The order of levels in a Coulomb potential with a 1/r³ core in three dimensions

(a) A particle in three dimensions has H = −∇² + V with V = 9/r³ − 60/r (ħ²/2m = 1). Let E(n, ℓ) be the level with n radial nodes and angular momentum ℓ ≥ 0. Place E(1, 0) among the nodeless levels E(0, ℓ).
(b) Place E(1, 2) among the nodeless levels E(0, ℓ). The rest is as in (a).

Bounds are rounded outwards (lower ones down, upper ones up). Percentages come from the rounded numbers as printed.

(a) Sector ℓ = 0. Here ∇²ψ = ψ″ + 2ψ′/r, with weight r². The Kratzer potential V₀ = 20/r² − 70/r has levels eₙ = −1225/(n + 5)². Since
  r³(V − V₀ + 4/3) = 4r³/3 + 10r² − 20r + 9 = (r − 1)²(4r/3 + 2/3) + 12(r − 5/6)² ≥ 0
min–max gives E(1, 0) ≥ −1225/36 − 4/3 = −1273/36.

Take φ = r⁶ e^(−7r) and the orthogonal χ = (r − 15/14)φ. Matrix elements are taken as (g, Hh) = ∫(g′h′ + Vgh). Averaging over the normalized φ², ⟨rⁿ⁺¹⟩/⟨rⁿ⟩ = (n + 15)/14, so ⟨1/r³⟩ = 49/39, ⟨1/r²⟩ = 14/13, ⟨1/r⟩ = 1, ⟨r⟩ = 15/14 and ⟨r²⟩ = 60/49. Then
  (φ, Hφ) = ⟨49 − 144/r + 36/r² + 9/r³⟩ = 49 − 144 + 504/13 + 147/13 = −584/13
  (φ, Hχ) = ⟨49r − 407/2 + 1374/(7r) − 207/(7r²) − 135/(14r³)⟩ = 105/2 − 407/2 + 1374/7 − 414/13 − 315/26 = 241/182
  (χ, Hχ) = ⟨49r² − 263r + 12007/28 − 12069/(49r) + 1080/(49r²) + 2025/(196r³)⟩ = 60 − 3945/14 + 12007/28 − 12069/49 + 2160/91 + 675/52 = −3253/1274
  ‖χ‖² = ⟨r² − 15r/7 + 225/196⟩ = 60/49 − 225/98 + 225/196 = 15/196
The Ritz values solve (E + 584/13)(E + 6506/195) = 58081/2535, so E(0, 0) ≤ −7633/195 − √((1127/195)² + 58081/2535) < −46.64 and E(1, 0) ≤ −7633/195 + √((1127/195)² + 58081/2535) < −31.63.

Sector ℓ = 2, where ψ = r²f(r) times a harmonic and the weight is r⁶. Take f = φ = r⁴ e^(−7r), so that f′/φ = 4/r − 7. Averaging over the normalized φ², ⟨rⁿ⁺¹⟩/⟨rⁿ⟩ = (n + 15)/14, so ⟨1/r³⟩ = 49/39, ⟨1/r²⟩ = 14/13 and ⟨1/r⟩ = 1. Then
  kinetic = ⟨49 − 56/r + 16/r²⟩ = 49 − 56 + 224/13 = 133/13
  potential = ⟨−60/r + 9/r³⟩ = −60 + 147/13 = −633/13
and E(0, 2) ≤ 133/13 − 633/13 = −500/13 < −38.46.

Sector ℓ = 4, where ψ = r⁴f(r) times a harmonic and the weight is r¹⁰. Here H ≥ inf U with U = V + div W − W² and div W = W′ + 10W/r. For W = 4,
  div W = 40/r and W² = 16
  U = −16 − 20/r + 9/r³
  r³(U + 83/3) = 35r³/3 − 20r² + 9 = (r − 6/5)²(35r/3 + 4) + 4(r − 9/10)² ≥ 0
so E(0, 4) ≥ −83/3 > −27.67.

So E(0, 2) < E(1, 0) < E(0, 4), with −35.37 ≤ E(1, 0) ≤ −31.63, a width of 24% of its numerical height above E(0, 0). These bounds don't place E(0, 3). Numerically (uncertified), E(1, 0) ≈ −31.766, E(0, 0) ≈ −47.083, E(0, 2) ≈ −38.651, E(0, 3) ≈ −32.276 and E(0, 4) ≈ −26.044.

(b) Sector ℓ = 2. Writing ψ = r²Yf(r), with Y a spherical harmonic, makes f a radial function in 7 dimensions, with ∇²f = f″ + 6f′/r and weight r⁶. The Kratzer potential V₀ = 154/(9r²) − 608/(9r) has levels eₙ = −92416/(9(3n + 16)²). Since
  r³(V − V₀ + 2/3) = 2r³/3 + 68r²/9 − 154r/9 + 9 = (r − 1)²(2r/3 + 80/9) + 1/9 ≥ 0
min–max gives E(1, 2) ≥ −256/9 − 2/3 = −262/9.

Take φ = r^(7/2) e^(−6r) and the orthogonal χ = (r − 7/6)φ. Averaging over the normalized φ², ⟨rⁿ⁺¹⟩/⟨rⁿ⟩ = (n + 14)/12, so ⟨1/r³⟩ = 144/143, ⟨1/r²⟩ = 12/13, ⟨1/r⟩ = 12/13, ⟨r⟩ = 7/6 and ⟨r²⟩ = 35/24. Then
  (φ, Hφ) = ⟨36 − 102/r + 49/(4r²) + 9/r³⟩ = 36 − 1224/13 + 147/13 + 1296/143 = −5403/143
  (φ, Hχ) = ⟨36r − 150 + 539/(4r) − 127/(24r²) − 21/(2r³)⟩ = 42 − 150 + 1617/13 − 127/26 − 1512/143 = 265/286
  (χ, Hχ) = ⟨36r² − 198r + 1285/4 − 1999/(12r) − 623/(144r²) + 49/(4r³)⟩ = 105/2 − 231 + 1285/4 − 1999/13 − 623/156 + 1764/143 = −2297/858
  ‖χ‖² = ⟨r² − 7r/3 + 49/36⟩ = 35/24 − 49/18 + 49/36 = 7/72
The Ritz values solve (E + 5403/143)(E + 27564/1001) = 1264050/143143, so E(0, 2) ≤ −65385/2002 − √((789/154)² + 1264050/143143) < −38.58 and E(1, 2) ≤ −65385/2002 + √((789/154)² + 1264050/143143) < −26.73.

Sector ℓ = 3, where ψ = r³f(r) times a harmonic and the weight is r⁸. Take f = φ = r⁴ e^(−7r), so that f′/φ = 4/r − 7. Averaging over the normalized φ², ⟨rⁿ⁺¹⟩/⟨rⁿ⟩ = (n + 17)/14, so ⟨1/r³⟩ = 49/60, ⟨1/r²⟩ = 49/60 and ⟨1/r⟩ = 7/8. Then
  kinetic = ⟨49 − 56/r + 16/r²⟩ = 49 − 49 + 196/15 = 196/15
  potential = ⟨−60/r + 9/r³⟩ = −105/2 + 147/20 = −903/20
and E(0, 3) ≤ 196/15 − 903/20 = −385/12 < −32.08.

Sector ℓ = 4, where ψ = r⁴f(r) times a harmonic and the weight is r¹⁰. Here H ≥ inf U with U = V + div W − W² and div W = W′ + 10W/r. For W = 41/8 − 3/(2r),
  div W = 205/(4r) − 27/(2r²) and W² = 1681/64 − 123/(8r) + 9/(4r²)
  U = −1681/64 + 53/(8r) − 63/(4r²) + 9/r³
  r³(U + 425/16) = 19r³/64 + 53r²/8 − 63r/4 + 9 = (19/64)r(r − 4/3)² + (89/12)(r − 293/267)² + 659/9612 ≥ 0
so E(0, 4) ≥ −425/16 > −26.57.

So E(0, 3) < E(1, 2) < E(0, 4), with −29.12 ≤ E(1, 2) ≤ −26.73, a width of 20% of its numerical height above E(0, 2). Numerically (uncertified), E(1, 2) ≈ −26.813, E(0, 2) ≈ −38.651, E(0, 3) ≈ −32.276 and E(0, 4) ≈ −26.044.